BH⁵⁺ at a bond length of 3, lowest π state: finding a lower bound with a short, complete proof

An electron moves around two fixed nuclei on the z axis: A, of charge 5, at z = −1.5, and B, of charge 1, at z = 1.5. The boron nucleus is A, not B. The electron's distances are a from A and b from B. E is the lowest level with angular momentum 1 about the z axis. In atomic units, without the constant Coulomb energy between A and B,
  H = −∇²/2 + V, with V = −5/a − 1/b.
A large variational calculation gives E ≈ −3.45080 (computed), and the continuum for this symmetry starts at 0. The task is to prove a lower bound without a basis set, and to find an upper bound.

The configurations are |a − b| ≤ 3 ≤ a + b. Let c = (a² + b² − 9)/(2ab), the cosine of the angle between the directions to A and B. The lowest state is unique and has no nodes beyond those that its symmetry forces, so it is χ times a function of a and b, where χ = x + iy. As ∇²χ = 0, ∇²(χf) = χΔf, where Δf = ∇²f + 2∇χ·∇f/χ. Then
  |∇a|² = 1, |∇b|² = 1, ∇a·∇b = c, Δa = 4/a, Δb = 4/b.

The local energy of φ = χ exp(−S) is
  W = Hφ/φ = V + ΔS/2 − |∇S|²/2.
For any state ψ of this form, integration by parts gives ⟨ψ|H − W|ψ⟩ = ∫|∇ψ − ψ∇φ/φ|²/2 ≥ 0, so E ≥ inf W (Barta's inequality). Here S must be finite inside the region. It may have cusps, but no kink across a surface, which would add a delta function to W. To be checked by hand, the proof must be short, so allow at most 25 terms in the numerator of W minus a constant, as one fraction in a and b. Limits are for ε → 0⁺. Proved bounds are rounded outwards, the window comes from the printed bounds, and its percentage is rounded up.

A beam search adds simple terms to S one at a time, within that limit, with constants sized from the variational calculation. At each step it keeps up to three forms of S, judged by their gap to the computed E and the length of the numerator, and in all it tries about 45. The steps below retrace the start of the winning form, and show in hindsight that all but the last fall short of the final bound. Each new term is compared with others that are picked afterwards, from those that do clearly worse, or from the best few of those that are too long for the search.

Start with S = αa + βb, for which
  W = (2α − 5)/a + (2β − 1)/b − α²/2 − β²/2 − αβc.
A search over simple configurations finds a few that bound inf W from above.
  At a = 0.5, b = 3.5 (on the axis, on the side of A), W is W₁ = −α²/2 − αβ − β²/2 + 4α + 4β/7 − 72/7.
  At a = 3.5, b = 0.5 (on the axis, on the side of B), W is W₂ = −α²/2 − αβ − β²/2 + 4α/7 + 4β − 24/7.
So inf W ≤ W₁/2 + W₂/2 = −α²/2 − αβ − β²/2 + 16α/7 + 16β/7 − 48/7 = −208/49 − (7α + 7β − 16)²/98. Whatever the coefficients, that is at most −4.24.

Some candidates for a term γf, with all the coefficients optimized (computed):
  f | terms in the numerator | best γ | inf W
  ln(0.5 + a) | 12 | no gain (meaning under about 1% of what is left to gain)
  ab/(a + b) | 20 | 0.70 | −3.57
  (a − b)⁴ | 37 | −0.0026 | −3.58
  a²/(1 + a) | 18 | no gain
  ln(6 − a + b) | 15 | 2.2 | −3.47
  ab/(5 + ab) | 32 | 1.8 | −3.72
  a/(3 + b) | 21 | −2.1 | −4.00
  (a − b)² | 15 | −0.041 | −3.51
The winning form has f = ln(6 − a + b), for which Δf = −4/(a(6 − a + b)) + 4/(b(6 − a + b)) + 2(c − 1)/(6 − a + b)², so that S = αa + βb + γ ln(6 − a + b).
The winning form has one more term, ln(2 + a), which raises inf W to about −3.465 (computed). But no short proof is found beyond this step, so stop here.
This step's optimum has α ≈ 2.76, β ≈ −0.213 and γ ≈ 2.16. To leave room to round the coefficients, aim for E ≥ −3.474. No short proof of that is found, nor of E ≥ −3.48, so settle for E ≥ −3.49.

Round the coefficients to fractions one at a time, optimizing the rest again. Repeat with larger denominators, and keep the shortest proof found. With S = 11a/4 − b/5 + 43 ln(6 − a + b)/20,
  ∂S/∂a = 11/4 − 43/(20(6 − a + b)) = (287 − 55a + 55b)/(20(6 − a + b))
  ∂S/∂b = 43/(20(6 − a + b)) − 1/5 = (19 + 4a − 4b)/(20(6 − a + b))
  ΔS = 11/a − 4/(5b) − 43/(5a(6 − a + b)) + 43/(5b(6 − a + b)) + 43(c − 1)/(10(6 − a + b)²)
Multiply W + 3.49 by D = 800ab(6 − a + b)², which is positive, one part at a time:
  D(V + 3.49) = −28800a − 144000b + 9600a² + 138912ab − 48000b² − 800a³ − 35904a²b + 40704ab² − 4000b³ + 2792a³b − 5584a²b² + 2792ab³
  DΔS/2 = −7740 + 9120a + 137760b + 1260a² − 51480ab + 50220b² − 320a³ + 5040a²b − 9120ab² + 4400b³
  D|∇S|²/2 = ab(287 − 55a + 55b)² + (19 + 4a − 4b)(287 − 55a + 55b)(−9 + a² + b²) + ab(19 + 4a − 4b)²
    = −49077 − 927a + 927b + 7433a² + 78770ab + 7433b² + 103a³ − 31521a²b + 31521ab² − 103b³ − 220a⁴ + 3481a³b − 6522a²b² + 3481ab³ − 220b⁴
  N = D(W + 3.49) = 41337 − 18753a − 7167b + 3427a² + 8662ab − 5213b² − 1223a³ + 657a²b + 63ab² + 503b³ + 220a⁴ − 689a³b + 938a²b² − 689ab³ + 220b⁴
Put a = 3 − 3v + w and b = 3v + w, with 0 ≤ v ≤ 1 and w ≥ 0. Then
  N = 720 + 40743v − 1323w + 123453v² − 5292vw + 1719w² − 383832v³ − 5292v²w + 6876vw² + 223236v⁴ + 6876v²w²
    Its terms come closest to cancelling near v = 0.96, w = 0.39, so try simple squares, including some that are small there, and choose among them by linear programming:
    = (7 − 8v²)²(700v + 3w) + 80(2 + 5v)(2 − 3w)² + 4v(250 + 87v)(2w − v)² + 5v(1 − v)²(998 + 17697v + 12v²w) + (1 − v)³(245 + 2244w + 224005v² + 4272vw + 1300w² + 1304v²w)/5 + 31 + 6w/5 + 19w² + 56vw² + 4704v²w² + v⁵ + 260v³w² + 1004v⁵w/5
In the final forms, every term is a product of squares and of factors that are nonnegative in the allowed ranges, so W ≥ −3.49 everywhere, and E ≥ −3.49.

For an upper bound, try ψ = χP exp(−S), with S = α(a + b) and P a polynomial. With the parameters optimized (computed), a constant polynomial gives −2.1334. Add up to three more terms, one at a time, for as long as each closes at least 5% of the gap to the computed E and leaves the working short.
For the first of them, 13 candidates are tried. The best, and a few of those that do clearly worse, would give:
  b⁴: −3.2337
  (a − b)⁴: −2.1909
  a⁴: −2.1900
Keep b⁴.
The other 12 are tried for the next term, and are listed in the same way:
  a²: −3.2366
  a³: −3.2365
  b³: −3.3267
  a: −3.2349
  (a − b)³: −3.2398
Keep b³.
The other 11 are tried for the next term, and are listed in the same way:
  b²: −3.3752
  (a − b)⁴: −3.3267
  a³: −3.3370
Keep b².

Take S = 9(a + b)/4 and P = 3 − 3b⁴ + 11b³ − 12b². By the variational principle E ≤ ⟨WP² + |∇P|²/2⟩/⟨P²⟩, where ⟨X⟩ is the mean of X with weight |χ|² exp(−2S). Here
  W = V + ΔS/2 − |∇S|²/2 = −1/(2a) + 7/(2b) − 81(1 + c)/16
  P² = 9 − 72b² + 66b³ + 126b⁴ − 264b⁵ + 193b⁶ − 66b⁷ + 9b⁸
  |∇P|²/2 = 288b² − 792b³ + 1665b⁴/2 − 396b⁵ + 72b⁶
Put a = 1.5(λ + μ) and b = 1.5(λ − μ). The volume element times |χ|² is proportional to (1 − μ²)(λ² − 1)(λ² − μ²), with μ from −1 to 1 and λ from 1 to ∞. Every integrand is then a polynomial times exp(−kλ), and the integrals Aₙ of λⁿ exp(−kλ) obey Aₙ = A₀ + nAₙ₋₁/k.
With the exact means, ⟨P²⟩ ≈ 264.066 and ⟨WP² + |∇P|²/2⟩ ≈ −890.356, which proves E ≤ −3.3717.

Together, −3.49 ≤ E ≤ −3.3717, a window of 0.1183. The continuum for this symmetry starts at 0, so the state is bound, and the window is at most 3.6% of its binding energy.